Beyond T2 with three-electron density matrices: H₃SiSeH with Se–H4 at 2.5 Å, (6e, 6o)

The model geometry is Cs, with these bond lengths in Å: Si–Se 2.29; Si–H1, Si–H3 1.49; Si–H2 1.49; Se–H4 1.47. Angles: H2–Si–Se 105°, H1–Si–Se 112°, H4–Se–Si 93°. Dihedrals: H1–Si–Se–H4 61°, H2–Si–Se–H4 180°. From there Se–H4 is set to 2.5 Å, the pieces moving rigidly. H is the Coulomb Hamiltonian of 6 electrons in the 6 natural orbitals of a ¹A′ CASSCF/cc-pVDZ solution, with 23 inner orbitals (16 a′, 7 a″) kept full. This finite model is defined by its integrals in double precision, and its lower bounds say nothing about the continuum.

Orbitals (Cs labels; main atomic weights):
1 (a′): σ(Si–H2); H2 1s 39%, Si 3p 26%, Si 3s 17%
2 (a′): σ(Si–Se); Se 4p 52%, Si 3p 30%
3 (a′): σ(Se–H4); Se 4p 51%, H4 1s 48%
4 (a′): σ*(Se–H4); H4 1s 52%, Se 4p 47%
5 (a′): σ*(Si–Se, Si–H2); Si 3s 29%, Se 4p 22%, Si 3p 19%
6 (a′): σ*(Si–H2); Si 3p 48%, H2 1s 26%, non-valence 14%

The determinant Φ with occupations |222000⟩ lies at −2690.9495 hartree. E is H's lowest singlet eigenvalue, in millihartree (mEh) from there, and −E will be called the correlation energy. How much of the gap that the two-electron conditions leave do the four three-electron conditions close, and which of them matter?

Energy bounds are rounded outwards (lower ones down, upper ones up). The gaps and percentages that follow come from the printed numbers.

⟨H⟩ is linear in the one- and two-electron density matrices (the moments), so its minimum under conditions that every state obeys is a lower bound, here certified in interval arithmetic. The minimizing moments are called the optimum. With annihilators a, occupations n = a†a and their total N, ⟨B†B⟩ ≥ 0 for any linear combination B of monomials aa (D), a†a† (Q) or a†a (G). For aaa (T1) or a†aa (T2), the three-electron terms cancel in ⟨B†B + BB†⟩ ≥ 0. The moments are spin-invariant, and obey the sum rules ⟨X(N − 6)⟩ = ⟨XS_z⟩ = 0 for X = 1 or a†a.

Full CI (175 ¹A′ functions) gives a state Ψ with the leading weights |222000⟩ 0.818, |220200⟩ 0.160, |112011⟩ 0.0047, |202020⟩ 0.0033, |022020⟩ 0.0023, |202002⟩ 0.0018. Ψ proves E ≤ −94.6494 and is numerically exact, so a lower bound's gap to that is its own slack. With two-electron moments alone:
conditions | E ≥ | gap | gap over −E | seconds
DQG | −97.22 | 2.5706 | 2.7% | 0.1
DQG+T1 | −95.126 | 0.4766 | 0.50% | 0.3
DQG+T1+T2 | −94.6842 | 0.0348 | 0.037% | 1.3

T1 and T2 each ask only that a sum of two squares be positive. With three-electron moments as further unknowns, each square can be held positive alone: ⟨B†B⟩ ≥ 0 for B of type aaa (D3) and a†a†a† (Q3), which add up to T1, and a†aa (E3) and a†a†a (F3), which add up to T2. The sum rules, now also with X = a†a†aa, tie the 20 electron triples to the 15 pairs. The unknowns grow from 372 to 3,067, and the new conditions are matrices of these sizes, by spatial symmetry.
operators | a′
D3, Q3, spin 1/2 | 70
D3, Q3, spin 3/2 | 20
E3, F3, spin 1/2 | 216
E3, F3, spin 3/2 | 90

Each line below adds some of them to DQG+T1+T2. An eigenvalue is the least value of a condition's mean square over B with coefficients of norm 1, and the last column has those below −10⁻⁵ of the conditions left out, at the optimum found. That optimum is uncertified. Its three-electron moments do not enter ⟨H⟩ and need not be unique, so one violated inequality can sometimes be mended at no cost, even where the whole condition cannot.
added | E ≥ | gap over −E | share of the DQG+T1+T2 gap closed | seconds | eigenvalues
D3 and Q3 | −94.6840 | 0.037% | 0.6% | 41 | E3 −0.0014, F3 −0.0014
E3 | −94.6543 | 0.0052% | 86% | 45 | Q3 −0.00023, F3 −0.00029
F3 | −94.6556 | 0.0066% | 82% | 61 | D3 −0.00030, E3 −0.00040
E3 and F3 | −94.6502 | 0.00085% | 98% | 60 | –
all four | −94.6501 | 0.00074% | 98% | 89 | –

With D3 and Q3, the optimum violates F3, for example on orbitals 1 [σ(Si–H2)], 2 [σ(Si–Se)], 4 [σ*(Se–H4)], 5 [σ*(Si–Se, Si–H2)] and 6 [σ*(Si–H2)]. Take B₁ = a†₄↑a†₅↑a₄↓ and B₂ = a†₁↑a†₂↑a₆↓.
rounded mean of | Ψ | optimum
B₁†B₁ = (1−n₄↑)n₄↓(1−n₅↑) = n₄↓ − n₄↑n₄↓ − n₄↓n₅↑ + n₄↑n₄↓n₅↑ | 0.00036 | 0.00037
B₂†B₂ = (1−n₁↑)(1−n₂↑)n₆↓ | 0.00010 | 0.00007
B₁†B₂ = a†₄↓a₅↑a₄↑a†₁↑a†₂↑a₆↓ = a†₁↑a†₂↑a†₄↓a₆↓a₅↑a₄↑ | −0.00001 | −0.00043
In the last column the cross term's size exceeds the Cauchy–Schwarz limit √(0.00037×0.00007) = 0.00016. For B = B₁ + B₂, ⟨B†B⟩ = 0.00037 + 0.00007 − 2×0.00043 = −0.00042, against 0.00044 in Ψ. T2 lets this pass, because the optimum's ⟨BB†⟩ is about 0.98, which makes up for it. Imposing this 2×2 block alone gains next to nothing.

With E3, the optimum violates F3, for example on orbitals 1 [σ(Si–H2)], 2 [σ(Si–Se)], 3 [σ(Se–H4)], 4 [σ*(Se–H4)], 5 [σ*(Si–Se, Si–H2)] and 6 [σ*(Si–H2)]. Take B₁ = a†₄↑a†₄↓a₁↓, B₂ = a†₃↑a†₃↓a₁↓, B₃ = a†₂↑a†₂↓a₆↓ and B₄ = a†₁↑a†₂↓a₅↓.
rounded mean of | Ψ | optimum
B₁†B₁ = n₁↓(1−n₄↑)(1−n₄↓) = n₁↓ − n₁↓n₄↑ − n₁↓n₄↓ + n₁↓n₄↑n₄↓ | 0.827269 | 0.827262
B₂†B₂ = n₁↓(1−n₃↑)(1−n₃↓) | 0.161834 | 0.161832
B₃†B₃ = (1−n₂↑)(1−n₂↓)n₆↓ | 0.002773 | 0.002777
B₄†B₄ = (1−n₁↑)(1−n₂↓)n₅↓ | 0.001469 | 0.001471
B₁†B₂ = n₁↓a†₃↑a†₃↓a₄↓a₄↑ | −0.365728 | −0.365735
B₁†B₃ = a†₁↓a₄↓a₄↑a†₂↑a†₂↓a₆↓ = a†₁↓a†₂↑a†₂↓a₆↓a₄↓a₄↑ | 0.000004 | −0.000029
B₁†B₄ = a†₁↓a₄↓a₄↑a†₁↑a†₂↓a₅↓ = −a†₁↑a†₁↓a†₂↓a₅↓a₄↓a₄↑ | −0.000121 | −0.000130
B₂†B₃ = a†₁↓a₃↓a₃↑a†₂↑a†₂↓a₆↓ = a†₁↓a†₂↑a†₂↓a₆↓a₃↓a₃↑ | 0.000000 | −0.000064
B₂†B₄ = a†₁↓a₃↓a₃↑a†₁↑a†₂↓a₅↓ = −a†₁↑a†₁↓a†₂↓a₅↓a₃↓a₃↑ | 0.000047 | 0.000178
B₃†B₄ = −(1−n₂↓)a†₁↑a†₆↓a₅↓a₂↑ | 0.001894 | 0.001895
For B = 4B₁ + 9B₂ + 6B₃ − 8B₄, the last column gives ⟨B†B⟩ = 16×0.827262 + 81×0.161832 + 36×0.002777 + 64×0.001471 − 72×0.365735 − 48×0.000029 + 64×0.000130 − 108×0.000064 − 144×0.000178 − 96×0.001895 = −0.001756, against 0.025630 in Ψ. T2 lets this pass, because the optimum's ⟨BB†⟩ is about 98, which makes up for it. Imposing this 4×4 block alone gains next to nothing.

With F3, the optimum violates E3, for example on orbitals 1 [σ(Si–H2)], 2 [σ(Si–Se)], 3 [σ(Se–H4)], 4 [σ*(Se–H4)], 5 [σ*(Si–Se, Si–H2)] and 6 [σ*(Si–H2)]. Take B₁ = a†₆↓a₃↓a₃↑, B₂ = a†₆↓a₄↓a₄↑, B₃ = a†₂↑a₆↑a₅↑ and B₄ = a†₁↑a₆↑a₅↑.
rounded mean of | Ψ | optimum
B₁†B₁ = n₃↑n₃↓(1−n₆↓) = n₃↑n₃↓ − n₃↑n₃↓n₆↓ | 0.828067 | 0.828058
B₂†B₂ = n₄↑n₄↓(1−n₆↓) | 0.162017 | 0.162022
B₃†B₃ = (1−n₂↑)n₅↑n₆↑ | 0.000202 | 0.000203
B₄†B₄ = (1−n₁↑)n₅↑n₆↑ | 0.000172 | 0.000174
B₁†B₂ = (1−n₆↓)a†₃↑a†₃↓a₄↓a₄↑ | −0.366000 | −0.366003
B₁†B₃ = a†₃↑a†₃↓a₆↓a†₂↑a₆↑a₅↑ = −a†₂↑a†₃↑a†₃↓a₆↓a₆↑a₅↑ | −0.000088 | −0.000087
B₁†B₄ = a†₃↑a†₃↓a₆↓a†₁↑a₆↑a₅↑ = −a†₁↑a†₃↑a†₃↓a₆↓a₆↑a₅↑ | 0.000106 | 0.000102
B₂†B₃ = a†₄↑a†₄↓a₆↓a†₂↑a₆↑a₅↑ = −a†₂↑a†₄↑a†₄↓a₆↓a₆↑a₅↑ | 0.000039 | −0.000139
B₂†B₄ = a†₄↑a†₄↓a₆↓a†₁↑a₆↑a₅↑ = −a†₁↑a†₄↑a†₄↓a₆↓a₆↑a₅↑ | −0.000059 | 0.000138
B₃†B₄ = −n₅↑n₆↑a†₁↑a₂↑ | −0.000017 | −0.000016
For B = 4B₁ + 9B₂ + 6B₃ − 8B₄, the last column gives ⟨B†B⟩ = 16×0.828058 + 81×0.162022 + 36×0.000203 + 64×0.000174 − 72×0.366003 − 48×0.000087 − 64×0.000102 − 108×0.000139 − 144×0.000138 + 96×0.000016 = −0.005114, against 0.042061 in Ψ. T2 lets this pass, because the optimum's ⟨BB†⟩ is about 98, which makes up for it. Imposing this 4×4 block alone gains next to nothing.

The optima can be compared with Ψ. In this selection, n with no arrow counts both spins, and S is an orbital's spin.
rounded mean of | Ψ | all four | DQG+T1+T2 | DQG
n₁ | 1.981 | 1.981 | 1.981 | 1.979
n₂ | 1.977 | 1.977 | 1.977 | 1.974
n₃ | 1.672 | 1.672 | 1.672 | 1.671
n₄ | 0.329 | 0.329 | 0.329 | 0.330
n₅ | 0.024 | 0.024 | 0.024 | 0.026
n₆ | 0.018 | 0.018 | 0.018 | 0.020
a†₄↑a†₄↓a₃↓a₃↑ | −0.369 | −0.369 | −0.369 | −0.370
a†₅↑a†₅↓a₂↓a₂↑ | −0.063 | −0.063 | −0.063 | −0.062
a†₅↑a†₅↓a₁↓a₁↑ | −0.053 | −0.053 | −0.053 | −0.064
S₅·S₆ | −0.006 | −0.006 | −0.006 | −0.005
S₁·S₂ | −0.005 | −0.005 | −0.005 | −0.004

So −94.6501 ≤ E ≤ −94.6494. The three-electron conditions divide the gap by about 0.0348/0.0007 = 50, for 68 times the run time.